¹¹²Cs in the d5/2–g7/2 shell model with a surface delta force

¹¹²Cs is modelled as five protons and seven neutrons outside an inert ¹⁰⁰Sn core, in the finite basis of the orbits 1d5/2 and 0g7/2 at ε = 0 and 0.2 MeV. They interact only through the surface delta force −4πA δ(Ω₁₂), with all radial integrals set to 1 and A = 0.15 MeV. Bound the ground-state energy E, the lowest of 485,302 levels.

After allowing for any numerical error, bounds are rounded outwards (lower ones down, upper ones up). Gaps come from the printed numbers, and each set of other percentages is rounded to sum to 100%, counting any unlisted rest.

Diagonal elements of the interaction V, in MeV:
d5/2–d5/2, J = 0…5: −0.45, −0.24, −0.10, −0.14, −0.04, −0.21
d5/2–g7/2, J = 1…6: −0.77, −0.28, −0.19, −0.19, −0.08, −0.24 (T = 0) and 0, −0.03, 0, −0.08, 0, −0.21 (T = 1)
g7/2–g7/2, J = 0…7: −0.60, −0.31, −0.14, −0.15, −0.07, −0.14, −0.03, −0.24
Between J = 0 pairs in d5/2, g7/2, V ≈ [−0.45, −0.52; −0.52, −0.60].

Average over all determinants of protons (d5/2)⁵, neutrons (d5/2)⁶ (g7/2)¹. Pair counts times means of the unrounded V, isospin 0 then 1, are 17.5·(−0.192857) + 37.5·(−0.090000) for d5/2–d5/2 and 2.5·(−0.225000) + 8.5·(−0.075000) for d5/2–g7/2. With Σε = 0.2, this centroid gives E ≤ −7.74.

H is the sum over 66 pairs of V + (ε₁ + ε₂)/11, whose lowest eigenvalues, with their (J, T), are at least −1.030 (0, 1), −1.030 (1, 0), −0.268 (1, 0), −0.262 (2, 0) and −0.261 (2, 1). So E ≥ 66·(−1.030) ≥ −67.98. By Yang's bound one pair state holds at most 12·18/(2·28) = 27/7 pairs, so filling the multiplets gives E ≥ (81/7)·(−1.030) + (81/7)·(−1.030) + (81/7)·(−0.268) + (135/7)·(−0.262) + 12·(−0.261) ≥ −35.13.

Minimizing ⟨H⟩ over two-body density matrices that obey necessary conditions gives a lower bound. Coupled to good angular momentum, the matrix has 43 entries, with ⟨T²⟩ ≥ 2. D, Q and G require ⟨O†O⟩ ≥ 0 for O = aa, a†a† and a†a, and T1 and T2 require ⟨O†O + OO†⟩ ≥ 0 for a†a†a† and a†a†a, in blocks labelled by the rank and isospin of O. Where a row's optimum clearly violates a block not yet imposed, one is named. The last row gives up isospin averaging, to fix exactly Z = 5 valence protons.
conditions | blocks, largest size | E ≥ | gap | violated eigenvalue | time
D | 14, 3 | −67.95 | 1948% | G(1, 0): −4.5 | 10 ms
DQ | 28, 3 | −67.95 | 1948% | G(1, 0): −4.5 | 30 ms
DG | 30, 4 | −12.40 | 59% | T2(1/2, 1/2): −0.23 | 30 ms
DQG | 44, 4 | −12.40 | 59% | T2(1/2, 1/2): −0.23 | 40 ms
+T1 | 63, 17 | −12.31 | 55% | T2(1/2, 1/2): −0.19 | 0.1 s
+T2 | 84, 49 | −11.80 | 38% | – | 0.4 s
+sharp Z | 88, 97 | −11.50 | 28% | – | 5 s
From above, Hartree–Fock (0.7 s) gives −8.79 and diagonalization (485,302 states, 55 s) gives −10.68. So −11.50 ≤ E ≤ −10.68 MeV, with the lower bound from the +sharp Z row, whose own certificate isn't printed. Gaps to that upper bound are shares of 2.94 MeV, the trial state's gain below the centroid.

In the trial state, the DQG certificate's squares make up its gap of 1.72 MeV (G 84%, D 16%). Of its 16 G blocks, these matter most. Listed, from unrounded values, are the lowest eigenvalue at the DQ optimum, the MeV lost if the block is dropped, its squares' value in the trial state, and the main transitions in its leading square.
block | eigenvalue | loss | value | transitions
(1, 0) | −4.46 | 5.2 | 0.23 | 39% g7/2→d5/2, 26% d5/2→g7/2, 25% g7/2→g7/2
(3, 0) | −4.46 | 3.3 | 0.06 | 44% g7/2→g7/2, 31% d5/2→d5/2, 14% g7/2→d5/2
(5, 0) | −4.46 | 3.2 | 0.11 | 36% g7/2→d5/2, 27% g7/2→g7/2, 25% d5/2→g7/2
(1, 1) | −1.19 | 2.4 | 0.80 | 40% g7/2→d5/2, 26% d5/2→g7/2, 24% g7/2→g7/2
(2, 1) | −1.15 | 0.16 | 0.11 | 48% g7/2→d5/2, 23% d5/2→d5/2, 19% g7/2→g7/2
(2, 0) | −4.30 | 0.11 | 0.02 | 68% g7/2→d5/2, 31% d5/2→g7/2
(3, 1) | −1.19 | 0.086 | 0.08 | 42% g7/2→g7/2, 30% g7/2→d5/2, 20% d5/2→g7/2

The orbits' occupations (uncertified), and the number of pairs in the fullest J = 0 isotriplet, with I the total spin:
optimum | d5/2 | g7/2 | pairs | ⟨I²⟩
DQ | 5.35 | 6.65 | 66.00 | −1515.7
DQG | 5.69 | 6.31 | 2.97 | 0.0
+T1 | 5.82 | 6.18 | 3.02 | 0.0
+T2 | 6.45 | 5.55 | 2.99 | 0.9
Hartree–Fock | 6.84 | 5.16 | 1.27 | 73.5
diagonalization | 6.35 | 5.65 | 2.49 | 2.0

With ⟨H⟩ ≤ −10.68 added, the last rung proves that the lowest state has, on average, 3.24 to 9.26 nucleons in d5/2 and 2.74 to 8.76 in g7/2. So d5/2 holds at least 1.74 fewer than the 11 of simple filling.